One electron on the bare nuclei of C₂H₈N₂ (SMILES CNCN)

The 12 nuclei of C₂H₈N₂ are fixed by this idealized Z-matrix, in bohr and degrees:
C1
N2 C1 2.75
C3 N2 2.7 C1 111
N4 C3 2.7 N2 104 C1 −175
H5 C1 2.05 N2 111 C3 60
H6 C1 2.05 N2 112 C3 −60
H7 C1 2.05 N2 109 C3 180
H8 N2 1.9 C1 108 H5 180
H9 C3 2.05 N2 112 C1 −55
H10 C3 2.05 N2 112 C1 65
H11 N4 1.9 C3 109 N2 −60
H12 N4 1.95 C3 106 N2 55
One nonrelativistic electron in ℝ³ has H = −½Δ − Σ Zᵢ/rᵢ in atomic units. We enclose the deepest levels of this ion, C₂H₈N₂³³⁺.

Bounds are rounded outwards (lower ones down, upper ones up). Percentages come from the printed numbers.

Near a nucleus Z, the other 11 attract by Φ + U₁ + U₂ + …, where the multipole Uₗ has the angular mean square (Mₗrˡ)²/(2l+1), so M₁ is the field. Its 1s level should be near e = −Z²/2 − Φ. Distances are shown rounded, but all sums use them unrounded.
C1: Φ = 7/2.75 + 6/4.49 + 7/6.76 + 3×1/2.05 + 1/3.79 + 1/4.94 + 1/5.09 + 1/7.22 + 1/6.997 ≈ 7.324, so e ≈ −25.324. The fields, 0.93 from N2, 0.30 from C3, 0.24 from H5, 0.24 from H6 and 7 more, combine to M₁ = 1.24; M₂ = 0.308 and M₃ = 0.228.
N2: Φ = 6/2.75 + 6/2.7 + 7/4.26 + 1/3.98 + 1/3.999 + 1/3.93 + 1/1.9 + 2×1/3.95 + 1/4.60 + 1/4.46 ≈ 8.279, so e ≈ −32.779. The fields, 0.82 from C3, 0.79 from C1, 0.39 from N4, 0.28 from H8 and 7 more, combine to M₁ = 1.01; M₂ = 0.400 and M₃ = 0.232.
C3: Φ = 6/4.49 + 2×7/2.7 + 1/5.001 + 1/5.03 + 1/6.25 + 1/3.78 + 2×1/2.05 + 1/3.77 + 1/3.74 ≈ 8.852, so e ≈ −26.852. The fields, 0.96 from N2, 0.96 from N4, 0.30 from C1, 0.24 from H9 and 7 more, combine to M₁ = 1.12; M₂ = 0.331 and M₃ = 0.288.
N4: Φ = 6/6.76 + 7/4.26 + 6/2.7 + 1/7.37 + 1/7.50 + 1/8.18 + 1/4.70 + 2×1/3.93 + 1/1.9 + 1/1.95 ≈ 6.906, so e ≈ −31.406. The fields, 0.82 from C3, 0.39 from N2, 0.28 from H11, 0.26 from H12 and 7 more, combine to M₁ = 1.40; M₂ = 0.289 and M₃ = 0.203.

Cutting space into disjoint balls and their exterior, with Neumann conditions, lowers every level. For a nucleus alone in a ball of radius d, the slopes of hydrogen's regular s and p solutions at Zd give floors, in units of Z²: N (d = 0.8) has its first two levels above −0.503×49 and −0.181×49; C (d = 0.9) has its first two levels above −0.504×36 and −0.183×36; H (d = 0.6) has no level under −2.557. In N2's ball the others attract by at most Σ Z/(distance − 0.8) ≈ 6/1.95 + 6/1.9 + 7/3.46 + 1/3.18 + 1/3.20 + 1/3.13 + 1/1.1 + 2×1/3.15 + 1/3.80 + 1/3.66, which rounds up to 11.3. The exterior's potential is harmonic, so it is lowest on some ball's surface. For each ball, here are that attraction, the floors under its first two levels, and the floor under the potential on its surface.
ball | others | first | second | surface
C1 | 10.5 | −28.7 | −17.1 | −17.2
N2 | 11.3 | −36.0 | −20.2 | −20.1
C3 | 13.0 | −31.2 | −19.6 | −19.7
N4 | 9.4 | −34.1 | −18.3 | −18.2
H8 (the worst H) | 12.6 | −15.2 | – | −14.3
So at most 4 levels lie under ρ = −20.2, set by N2's second level, and the ground energy is at least −36, against −578 for the united atom.

With that count, Temple's lower bound lies about σ²/(−20.2 − e) under the energy of a trial function with variance σ². A plain 1s has σ² ≈ M₁²/Z² + 9M₂²/2Z⁴ + 45M₃²/Z⁶. The factor 1 + Σ Uₗ(1/(lZ²) + r/((l+1)Z)), over l ≤ L, cancels those multipoles and gains about 9M₁²/4Z⁴ + 15M₂²/2Z⁶ + 525M₃²/8Z⁸.
C1: σ² ≈ 1.24²/36 + 0.308²/288 + 0.228²/1037 ≈ 0.043, and with every remainder bounded it is at most 0.044, costing 0.044/5.12 = 0.0086. Polarizing gains 0.0027 + 1.5×10⁻⁵ + 2.0×10⁻⁶, and leaves σ² ≤ 0.00069, 0.00016, 8.6×10⁻⁵ for L = 1, 2, 3.
N2: σ² ≈ 1.01²/49 + 0.400²/534 + 0.232²/2614 ≈ 0.021, and with every remainder bounded it is at most 0.022, costing 0.022/12.6 = 0.0017. Polarizing gains 0.00096 + 1.0×10⁻⁵ + 6.1×10⁻⁷, and leaves σ² ≤ 0.00034, 3.5×10⁻⁵, 9.8×10⁻⁶ for L = 1, 2, 3.
C3: σ² ≈ 1.12²/36 + 0.331²/288 + 0.288²/1037 ≈ 0.035, and with every remainder bounded it is at most 0.036, costing 0.036/6.65 = 0.0054. Polarizing gains 0.0022 + 1.8×10⁻⁵ + 3.2×10⁻⁶, and leaves σ² ≤ 0.00060, 0.00017, 5.9×10⁻⁵ for L = 1, 2, 3.
N4: σ² ≈ 1.40²/49 + 0.289²/534 + 0.203²/2614 ≈ 0.040, and with every remainder bounded it is at most 0.041, costing 0.041/11.2 = 0.0037. Polarizing gains 0.0018 + 5.3×10⁻⁶ + 4.7×10⁻⁷, and leaves σ² ≤ 0.00028, 5.1×10⁻⁵, 3.2×10⁻⁵ for L = 1, 2, 3.

Lehmann's method treats the 4 functions together: if (H−λ)(H−ρ) is negative on the span of m of them, m levels lie between λ and ρ. Terms between sites are bounded by Cauchy–Schwarz. This and Ritz's upper bounds take 0.5 s of interval arithmetic. The table has each level's enclosure without polarization, its widths before rounding as L grows, and the best enclosure.
level | near | L=0 | widths at L=1, 2, 3 | best | width/Φ
1 | N2 | [−32.7807, −32.7789] | 3×10⁻⁵, 3×10⁻⁶, 7×10⁻⁷ | [−32.7798913, −32.7798904] | 1×10⁻⁵%
2 | N4 | [−31.4101, −31.4064] | 2×10⁻⁵, 4×10⁻⁶, 3×10⁻⁶ | [−31.408326, −31.408323] | 4×10⁻⁵%
3 | C3 | [−26.8573, −26.8518] | 9×10⁻⁵, 2×10⁻⁵, 9×10⁻⁶ | [−26.854081, −26.854072] | 0.0001%
4 | C1 | [−25.3326, −25.3239] | 0.0001, 3×10⁻⁵, 2×10⁻⁵ | [−25.32671, −25.32668] | 0.0004%

The N levels spread over at least 1.37, from N2 up to N4. The C levels spread over at least 1.52, from C3 up to C1. To more digits C1's e is in [−25.3239800, −25.3239799], so level 4 lies between 0.00270 and 0.00274 below it. The balls' −36 was 9.8% too low.